Temple's bound for H₈⁷⁺ as a piece of the face-centred cubic lattice

Nuclei 1–8, each of charge 1, are fixed at (0,0,1), (0,1,0), (0,2,1), (1,0,0), (1,2,0), (2,0,1), (2,1,0) and (2,2,1), in units of 2/√2. An electron in ℝ³, at distances r₁, …, r₈ from them, has H = −½Δ − 1/r₁ − … − 1/r₈ in atomic units. We enclose its ground energy E from a trial function's mean ⟨H⟩ and variance σ².

Bounds are rounded outwards (lower ones down, upper ones up), and gaps come from the printed numbers. Each basis's ⟨H⟩ and Eckart's numerator are rounded up, and ρ and Eckart's denominator down.

The point group C₄v makes the sites within {1,3,6,8} and {2,4,5,7} equivalent. The distances, which the sums use unrounded, are
site | to 1 | to 2 | to 3 | to 4 | to 5 | to 6 | to 7 | to 8 | others' charge/distance, summed | ⟨H⟩ in its 1s orbital
1 | 0 | 2 | 2.83 | 2 | 3.46 | 2.83 | 3.46 | 4 | 2.53 | −2.97
2 | 2 | 0 | 2 | 2 | 2 | 3.46 | 2.83 | 3.46 | 2.93 | −3.31

The ground state has no node, so the group leaves it unchanged, and all trial functions below are invariant too. If ρ is at most the next level of that symmetry, then ⟨(H−E)(H−ρ)⟩ ≥ 0, so E ≥ ⟨H⟩ − σ²/(ρ − ⟨H⟩) once ⟨H⟩ < ρ. Birman–Schwinger with N Sturmian shells on each of the 8 sites and a bounded tail certifies these floors under the first three such levels:
N | lowest | second | third | time
2 | −5.65 | −5.54 | −4.35 | 30 ms
4 | −3.96 | −3.20 | −2.67 | 30 ms
6 | −3.87 | −2.99 | −2.49 | 50 ms
8 | −3.86 | −2.96 | −2.47 | 0.1 s
12 | −3.85 | −2.96 | −2.47 | 0.9 s
15 | −3.850 | −2.951 | −2.462 | 4.0 s
So take ρ = −2.96.

As a first trial function u, add up
3e^(−0.6rᵢ²) + 2e^(−4rᵢ²) for i = 1,3,6,8;
10e^(−0.6rᵢ²) + 5e^(−4rᵢ²) for i = 2,4,5,7.
With T = −½Δ and V = T − H, normalized u has ⟨T⟩ = 0.556, ⟨V⟩ = 4.285, ‖Tu‖² = 1.063, 2⟨Tu,Vu⟩ = 6.303 and ⟨V²⟩ = 19.650. So ⟨H⟩ is in [−3.730, −3.729] and σ² = ‖Hu‖² − ⟨H⟩² ≈ 1.063 − 6.303 + 19.650 − 13.907, from unrounded integrals, is at most 0.503, which gives E ≥ −3.730 − 0.503/0.769 ≥ −4.39.

Now give each site Gaussians with exponents 0.03×2.5ʲ, j = 0–31 for s, 1–10 for p, 1–6 for d and 2–4 for f, and keep their combinations of that symmetry; the interval integrals take 13 s. Temple uses the Ritz vector, and Lehmann's bound is Temple's maximized over the basis, which grows in j or in angular momentum, whichever gives the smaller σ². The split is the percentage of σ² within 0.1 of a site, from 0.1 to 1, and beyond 1 (uncertified).
basis | size | ⟨H⟩ | σ² ≤ | split | Temple | Lehmann | its gap/(−E)
s, j≤3 | 8 | −3.695 | 0.666 | 27/47/26 | −4.61 | −4.55 | 22%
sp, j≤3 | 20 | −3.799 | 0.437 | 36/54/10 | −4.32 | −4.28 | 13%
sp, j≤6 | 38 | −3.842 | 0.237 | 81/14/5 | −4.12 | −4.08 | 6.2%
sp, j≤10 | 62 | −3.8436 | 0.0574 | 74/6/20 | −3.909 | −3.905 | 1.6%
sp, j≤15 | 72 | −3.8436 | 0.0192 | 24/16/60 | −3.866 | −3.861 | 0.45%
spd, j≤15 | 108 | −3.84788 | 0.00475 | 94/3/3 | −3.8533 | −3.8530 | 0.13%
spd, j≤20 | 118 | −3.847889 | 0.000736 | 64/17/19 | −3.84872 | −3.84863 | 0.019%
spd, j≤25 | 128 | −3.847889 | 0.000344 | 22/37/41 | −3.84828 | −3.84818 | 0.0076%
spdf, j≤25 | 152 | −3.8479111 | 9.76×10⁻⁵ | 53/26/21 | −3.848022 | −3.848002 | 0.0024%
spdf, j≤31 | 164 | −3.8479111 | 5.48×10⁻⁵ | 16/46/38 | −3.847973 | −3.847955 | 0.0011%
In the last row Temple's bound is 5.48×10⁻⁵/0.888 ≈ 6.2×10⁻⁵ under ⟨H⟩, and beats the Sturmian floor −3.850.

Raising the top exponent from 27940 to 2.7×10⁶ divides σ² by 6.5 and lifts Temple's bound by 0.0046, while the unrounded ⟨H⟩ moves by 6×10⁻⁹. A missing cusp costs variance in proportion to (charge × ψ)² at the site. The best ψ has |ψ| = 0.13 at {1,3,6,8} and |ψ| = 0.30 at {2,4,5,7}, which, counting every site, predicts shares of 16% and 84%; within 0.1 of the sites, the row spd, j≤15 has 16% and 84%.

Leaving out some of the 164 functions moves the two unrounded bounds as follows:
left out | ⟨H⟩ rises by | Lehmann falls by
j>10 | 5.5×10⁻⁶ | 0.044
exponents up to 0.075 | 2.3×10⁻⁷ | 2.3×10⁻⁶
p | 0.0031 | 0.019
d | 0.0027 | 0.0041
f | 2.2×10⁻⁵ | 0.00017
those on {1,3,6,8} | 0.0068 | 0.0070
those on {2,4,5,7} | 0.041 | 0.093

The second level's floor from N = 2, −5.54, is under E itself and can't serve as ρ. With ρ = −3.2 from N = 4, Temple's last gap would be 8.5×10⁻⁵ in place of 6.2×10⁻⁵. Ignoring symmetry, ρ couldn't exceed the first excited level, about −3.327 (uncertified), which would widen the gap at least 1.7-fold. Lehmann's method with two levels under ρ = −2.47 gives E ≥ −3.847939. Its floor for the second level of this symmetry, with the second Ritz value, puts that level in [−2.94869, −2.94842], which is [0.89922, 0.89952] above E. By Eckart's inequality, at most (⟨H⟩ − E)/(ρ − E) ≤ 2.8×10⁻⁵/0.887 ≤ 3.2×10⁻⁵ of the last Ritz vector's squared norm lies outside the true state. Altogether −3.847939 ≤ E ≤ −3.8479111.